Kambe's coupling scheme for a Heisenberg magnet on two tetrahedra that share an edge

Site i has spin sᵢ and spin vector Sᵢ (ħ = 1). Find the lowest eigenvalue E₀, and the fields h at which the magnetization jumps when −hΣᵢ Sᵢᶻ is added, for
  (a) H = 4S₁·S₂ + S₁·S₅ + S₁·S₆ + S₂·S₅ + S₂·S₆ + 6S₃·S₄ + S₃·S₅ + S₃·S₆ + S₄·S₅ + S₄·S₆ + 2S₅·S₆, with all spins 1/2
  (b) H = 2S₁·S₂ + 2S₁·S₅ + 2S₁·S₆ + 2S₂·S₅ + 2S₂·S₆ + 3S₃·S₄ + 2S₃·S₅ + 2S₃·S₆ + 2S₄·S₅ + 2S₄·S₆ + 4S₅·S₆, with all spins 1/2
  (c) H = 6S₁·S₂ + 2S₁·S₅ + 2S₁·S₆ + 2S₂·S₅ + 2S₂·S₆ + S₃·S₄ + 2S₃·S₅ + 2S₃·S₆ + 2S₄·S₅ + 2S₄·S₆ + S₅·S₆, with spin 3/2 on sites 1, 2, 3 and 4; 1/2 on sites 5 and 6
  (d) H = 5S₁·S₂ + 3S₁·S₅ + 3S₁·S₆ + 3S₂·S₅ + 3S₂·S₆ + 2S₃·S₄ + 3S₃·S₅ + 3S₃·S₆ + 3S₄·S₅ + 3S₄·S₆ + 2S₅·S₆, with spin 3/2 on sites 1, 2, 3 and 4; 1 on sites 5 and 6

(a) Let A = S₁ + S₂, B = S₃ + S₄, C = A + B, D = S₅ + S₆, S = C + D. Then
  H = 4S₁·S₂ + 6S₃·S₄ + 2S₅·S₆ + C·D = 2A² + 3B² − (1/2)C² + (1/2)D² + (1/2)S² − 9.
These squares commute, a group of spin p has the square p(p + 1), and only the triangle rule ties their spins. For each spin of each group, keep the least sum of the terms within it, with the spins of its two parts that reach it:
  For A, spin 0 gives 0; 1 gives 4
  For B, spin 0 gives 0; 1 gives 6
  For C, spin 0 from (0, 0) gives 0; 1 from (1, 0) gives 4 − 1 = 3; 2 from (1, 1) gives 4 + 6 − 3 = 7
  For D, spin 0 gives 0; 1 gives 1
  For S, spin 0 from (0, 0) gives 0; 1 from (0, 1) gives 1 + 1 = 2; 2 from (1, 1) gives 3 + 1 + 3 = 7; 3 from (2, 1) gives 7 + 1 + 6 = 14

So E₀ = −9, at total spin 0. Minimizing each square separately would give −12, 33% too low. The slopes of the lower convex hull of the last line are the fields: the magnetization jumps to 1 at h = 2, to 2 at h = 5 and to 3 at h = 7.

(b) With the same groups,
  H = 2S₁·S₂ + 3S₃·S₄ + 4S₅·S₆ + 2C·D = A² + (3/2)B² − C² + D² + S² − 27/4.
The least partial sums are
  For A, spin 0 gives 0; 1 gives 2
  For B, spin 0 gives 0; 1 gives 3
  For C, spin 0 from (0, 0) gives 0; 1 from (1, 0) gives 2 − 2 = 0; 2 from (1, 1) gives 2 + 3 − 6 = −1
  For D, spin 0 gives 0; 1 gives 2
  For S, spin 0 from (0, 0) gives 0; 1 from (1, 0) gives 2; 2 from (2, 0) gives −1 + 6 = 5; 3 from (2, 1) gives −1 + 2 + 12 = 13

So E₀ = −27/4, at total spin 0. Minimizing each square separately would give −51/4, 89% too low. The magnetization jumps to 1 at h = 2, to 2 at h = 3 and to 3 at h = 8.

(c) With the same groups,
  H = 6S₁·S₂ + S₃·S₄ + S₅·S₆ + 2C·D = 3A² + (1/2)B² − C² − (1/2)D² + S² − 27.
The least partial sums are
  For A, spin 0 gives 0; 1 gives 6; 2 gives 18; 3 gives 36
  For B, spin 0 gives 0; 1 gives 1; 2 gives 3; 3 gives 6
  For C, spin 0 from (0, 0) gives 0; 1 from (0, 1) gives 1 − 2 = −1; 2 from (0, 2) gives 3 − 6 = −3; 3 from (0, 3) gives 6 − 12 = −6; 4 from (1, 3) gives 6 + 6 − 20 = −8; 5 from (2, 3) gives 18 + 6 − 30 = −6; 6 from (3, 3) gives 36 + 6 − 42 = 0
  For D, spin 0 gives 0; 1 gives −1
  For S, spin 0 from (1, 1) gives −1 − 1 = −2; 1 from (2, 1) gives −3 − 1 + 2 = −2; 2 from (3, 1) gives −6 − 1 + 6 = −1; 3 from (4, 1) gives −8 − 1 + 12 = 3; 4 from (4, 1) gives −8 − 1 + 20 = 11; 5 from (4, 1) gives −8 − 1 + 30 = 21; 6 from (5, 1) gives −6 − 1 + 42 = 35; 7 from (6, 1) gives −1 + 56 = 55

So E₀ = −2 − 27 = −29, at total spin 0 or 1. Minimizing each square separately would give −70, 141% too low. The magnetization jumps to 2 at h = 1, to 3 at h = 4, to 4 at h = 8, to 5 at h = 10, to 6 at h = 14 and to 7 at h = 20.

(d) With the same groups,
  H = 5S₁·S₂ + 2S₃·S₄ + 2S₅·S₆ + 3C·D = (5/2)A² + B² − (3/2)C² − (1/2)D² + (3/2)S² − 121/4.
The least partial sums are
  For A, spin 0 gives 0; 1 gives 5; 2 gives 15; 3 gives 30
  For B, spin 0 gives 0; 1 gives 2; 2 gives 6; 3 gives 12
  For C, spin 0 from (0, 0) gives 0; 1 from (0, 1) gives 2 − 3 = −1; 2 from (0, 2) gives 6 − 9 = −3; 3 from (1, 2) gives 5 + 6 − 18 = −7; 4 from (1, 3) gives 5 + 12 − 30 = −13; 5 from (2, 3) gives 15 + 12 − 45 = −18; 6 from (3, 3) gives 30 + 12 − 63 = −21
  For D, spin 0 gives 0; 1 gives −1; 2 gives −3
  For S, spin 0 from (2, 2) gives −3 − 3 = −6; 1 from (3, 2) gives −7 − 3 + 3 = −7; 2 from (4, 2) gives −13 − 3 + 9 = −7; 3 from (5, 2) gives −18 − 3 + 18 = −3; 4 from (6, 2) gives −21 − 3 + 30 = 6; 5 from (6, 2) gives −21 − 3 + 45 = 21; 6 from (6, 2) gives −21 − 3 + 63 = 39; 7 from (6, 2) gives −21 − 3 + 84 = 60; 8 from (6, 2) gives −21 − 3 + 108 = 84

So E₀ = −7 − 121/4 = −149/4, at total spin 1 or 2. Minimizing each square separately would give −385/4, 158% too low. The magnetization jumps to 3 at h = 4, to 4 at h = 9, to 5 at h = 15, to 6 at h = 18, to 7 at h = 21 and to 8 at h = 24.